A screened interlayer exciton

For layers 0.25 apart with screening length r₀ = 1, the attraction is modelled as v = ∫₀^∞ e^(−t) dt/√(r² + 0.0625 + t²). In excitonic units the relative motion in the continuum plane has H = −½∇² + V, with V = −v. Enclose E, the third level with angular momentum m = 0.

Bounds are rounded outwards (lower ones down, upper ones up), and coefficients so as to lower each tangent and raise the parabola. Gaps and percentages come from the printed numbers.

Near 0, v ≈ 1.712, and far out v ≈ 1/r − (33/32)/r³. Since V ≥ −1/r, the Coulomb level with two nodes, n = 5/2, gives E ≥ −1²/(2·2.5²) = −2/25. V is convex in 1/r, so it lies above its tangent at r = 6.7, −0.0053 − 0.9453/r. Hence E ≥ −0.0053 − 0.9453²/(2·2.5²) ≥ −0.0768. V is concave in r², so it lies below the parabola −0.05983 + 0.00003185r² that touches at r = 25. Its frequency is ω = √0.0000637, so E ≤ −0.05983 + 5ω ≤ −0.01992.

Some values, each from the unrounded v:
r | r·v | V | tangent | parabola
0.4 | 0.490 | −1.23 | −2.37 | −0.0598
1 | 0.738 | −0.738 | −0.951 | −0.0598
3 | 0.928 | −0.309 | −0.320 | −0.0595
7 | 0.982 | −0.140 | −0.140 | −0.0583
10 | 0.990 | −0.0990 | −0.0998 | −0.0566
20 | 0.997 | −0.0499 | −0.0526 | −0.0471
30 | 0.999 | −0.0333 | −0.0368 | −0.0312
70 | 1.00 | −0.0143 | −0.0188 | 0.0962

Temple's E ≥ ⟨H⟩ − variance/(ρ − ⟨H⟩) needs a floor ρ under all but three levels of m = 0. The tangent at r = 12, with n = 7/2, gives −0.00108 − 0.9804²/(2·3.5²) ≥ −0.04032. That is used as ρ.

Lehmann's and Ritz's bounds from (1 + αr)exp(−αr), with a geometric sequence of α chosen afresh in each row. The moments (uncertified) are Ritz's, and the variance is that of the mixture with the highest Temple bound. Gaps are relative to the binding at the best upper bound.
functions | first α | ratio | ⟨r⟩ | ⟨v⟩ | variance | lower | upper | gap/binding | seconds, given the α
3 | 0.17 | 2 | 16.3 | 0.0807 | 8.5e-5 | −0.0606 | −0.0543 | 0.11 | 0.1
4 | 0.09 | 2 | 14.2 | 0.0965 | 3.8e-5 | −0.0586 | −0.0562 | 0.042 | 0.1
5 | 0.3 | 1.3 | 13.2 | 0.104 | 5.2e-6 | −0.05702 | −0.05669 | 0.0058 | 0.05
7 | 0.3 | 1.2 | 13.2 | 0.103 | 3.7e-6 | −0.05693 | −0.05670 | 0.0041 | 0.08
10 | 0.3 | 1.3 | 13.2 | 0.103 | 2.9e-7 | −0.056726 | −0.056708 | 3.2e-4 | 0.08
14 | 0.2 | 1.3 | 13.2 | 0.103 | 8.8e-9 | −0.05670910 | −0.05670862 | 8.5e-6 | 0.1
19 | 0.1 | 1.3 | 13.2 | 0.103 | 5.5e-11 | −0.0567086953 | −0.0567086919 | 6.0e-8 | 0.1

So −0.0567086953 ≤ E ≤ −0.0567086919. Half of the variance comes from r < 9.5 with three functions, and from r < 2.0 with 19. Relative to the binding energy, the earlier lower bounds fall short of the best upper one by 41% (Coulomb) and 35% (tangent).

Some low levels:
m, level | tangent | parabola | lower | upper
0, 1 | −0.671 | −0.328 | −0.497621 | −0.497619
1, 1 | −0.1854 | −0.1147 | −0.170988 | −0.170986
0, 2 | −0.1854 | −0.0542 | −0.127535 | −0.127530
2, 1 | −0.0768 | −0.0542 | −0.075027 | −0.075025
1, 2 | −0.0768 | −0.0309 | −0.068898 | −0.068895
0, 3 | −0.0768 | −0.01992 | −0.056709 | −0.056708
So 2p lies at least 0.0434 below 2s, with which 1/r makes it degenerate. The first two s levels' upper bounds give binding energies in the ratio 3.9, against 9 for 1/r.